Bose–Hubbard model on the two-leg ladder at filling 3/4

Each site of the infinite two-leg ladder holds any number of bosons, n = b†b. A site has 2 leg bonds and 1 rung bond.
H = −Σ_leg K_ij − ½ Σ_rung K_ij + Σ u_i, with K_ij = b_i†b_j + h.c. and u = 15n(n − 1).
Bound e, the lowest energy per site at mean density ⟨n⟩ = 3/4.

Bounds and percentage ranges are rounded outwards (lower ends down, upper ends up). Gaps and other percentages come from the printed numbers.

Anderson's bound writes H as a sum of overlapping cluster Hamiltonians h, each at least its lowest level. A chemical potential handles the density: replacing u by v = u − 1.7n shifts e by −1.275. Each h conserves N = Σ n, so small N can be diagonalized (levels at or near the minimum are rounded down, to certified floors). For the tail of large N, h is bounded by a sum of one-site floors, since ±K_ij ≤ n_i + n_j.
A leg bond has h = −K₁₂ + 0.4(v₁ + v₂). On |1, 1⟩, |2, 0⟩ (symmetrized) it is [−1.36, −2; −2, 10.64]. For N = 0…2 the lowest levels are 0, −1.68, −1.6846. For whole n the floor is 6n² − 7.68n ≥ 10n − 11.68 on each end, so h ≥ 10N − 23.36, which is at least 6.64 from N = 3 on.
A rung bond has 1/2 times the h of a leg bond.
So e ≥ 1.275 − 1.6846 + 1/2 × (−0.8423) ≥ −0.831.

For the star of bonds around a site, let h be 0.51u − 0.75n at the centre, plus the mean of 0.41u − 0.34n − K over its 2 leg neighbours, plus 0.08u + 0.03n − 0.25K for its rung neighbour. For N = 0…4 the lowest levels are 0, −1.258, −1.557, −1.5773, −1.323. For whole n the floor is 7.65n² − 9.65n ≥ 3n − 5 on the centre, 3.075n² − 3.745n ≥ 3n − 3.67 on each of 2 tips and 1.2n² − 1.42n ≥ 3n − 4.04 on one tip, so h ≥ 3N − 16.38, which is at least −1.38 from N = 5 on. The stars add up to H with u replaced by u − 1.06n, so e ≥ 0.795 − 1.5773 ≥ −0.783.

Trial states bound e from above. The best Gutzwiller product of one-site states that was found has probabilities P(0), P(1), … ≈ 0.253, 0.745, 0.002, <0.001, … with |⟨b⟩| = 0.50. From its unrounded amplitudes, on-site energy 0.0794 and hopping −0.6166 give e ≤ −0.537. Products of clusters of 2 sites, holding 1/2 of the leg bonds, give −0.577. Matrix-product states of bond dimension 2, 4, 8 and 12 give −0.595, −0.638, −0.646 and −0.648.

In the table, a cluster's bonds first have equal weights within a class, each with its share of its ends. Then each u, n and bond gets its own weight. The chemical potential is optimized for every entry. Sectors up to the listed N are certified one by one, on symmetric states, which hold the lowest level by Perron–Frobenius. A double star is a bond and every bond that touches it. 'With all neighbours' adds every adjacent site, and all bonds among them. A ball of radius 2 has the sites within two steps of one, and their bonds. Gaps from the reweighted bounds to −0.648 are relative to T = 0.768, the size of the hopping energy in the matrix-product state.
clusters | sites | N ≤ | states in the largest sector | e ≥ (equal) | e ≥ (reweighted) | gap | seconds
bonds | 2, 2 | 24 | 13 | −0.828 | −0.828 | 23% | 0.3
stars | 4 | 7 | 70 | −0.783 | −0.783 | 18% | 0.2
4-rings | 4 | 7 | 30 | −0.797 | −0.797 | 19% | 0.06
double stars | 6, 6 | 10 | 1512 | −0.732 | −0.713 | 8.5% | 2
two 4-rings on one bond | 6 | 10 | 784 | −0.713 | −0.711 | 8.2% | 0.6
bonds with all neighbours | 6, 6 | 10 | 1512 | −0.714 | −0.707 | 7.7% | 1
balls of radius 2 | 8 | 12 | 25362 | −0.702 | −0.694 | 6.0% | 10
4-rings with all neighbours | 8 | 12 | 12660 | −0.703 | −0.695 | 6.1% | 3

Once averaged over the lattice's symmetries, a state has the same ⟨n⟩, ⟨u⟩ and ⟨K⟩ throughout each class, and reweighting exploits that. The optimum of the equally weighted balls of radius 2 has these uncertified averages:
part | averages | its best share of the class's u or K
α: 1 site of degree 3 | ⟨n⟩ = 0.76, ⟨u⟩ = 0.123 | 0.28
β: 2 sites of degree 3 | ⟨n⟩ = 0.75, ⟨u⟩ = 0.129 | 0.37
γ: 1 site of degree 3 | ⟨n⟩ = 0.75, ⟨u⟩ = 0.129 | 0.13
δ: 2 sites of degree 1 | ⟨n⟩ = 0.75, ⟨u⟩ = 0.160 | 0.10
ε: 2 sites of degree 2 | ⟨n⟩ = 0.75, ⟨u⟩ = 0.134 | 0.12
2 leg bonds α–β | ⟨K⟩ = 0.64 | 0.57
1 rung bond α–γ | ⟨K⟩ = 0.54 | 0.53
2 leg bonds β–δ | ⟨K⟩ = 0.74 | 0.23
2 rung bonds β–ε | ⟨K⟩ = 0.60 | 0.47
2 leg bonds γ–ε | ⟨K⟩ = 0.70 | 0.20
After reweighting, ⟨u⟩ = 0.131 on sites, ⟨K⟩ = 0.68 on leg bonds and ⟨K⟩ = 0.58 on rung bonds. Leaving the weights of n, of u or of the bonds unoptimized gives −0.698, −0.698 or −0.702. With all weights free, also making equivalent sites agree on every P(n) up to n = 4 adds nothing visible. At the reweighted optimum (−0.694) the 8-site cluster has N = 6, and P(n) ≈ 0.255, 0.741, 0.004, <0.001, … on a site of degree 3, against 0.254, 0.742, 0.004, <0.001, … in the matrix-product state. Thus −0.694 ≤ e ≤ −0.648, and the Gutzwiller bound is too high by 14% to 21% of T.

With the hopping scaled by s, using reweighted bonds with all neighbours:
s | e ≥ | Gutzwiller e ≤ | its largest |⟨b⟩|
1/4 | −0.151 | −0.120 | 0.45
1/2 | −0.319 | −0.250 | 0.46
3/4 | −0.504 | −0.388 | 0.48
5/4 | −0.925 | −0.697 | 0.52
3/2 | −1.159 | −0.870 | 0.54
2 | −1.671 | −1.258 | 0.58
As e is concave in s, the true hopping energy at s = 1 is at least (−1.159 + 0.648)/0.5 = −1.022 and at most (−0.648 + 0.151)/0.75 < −0.662.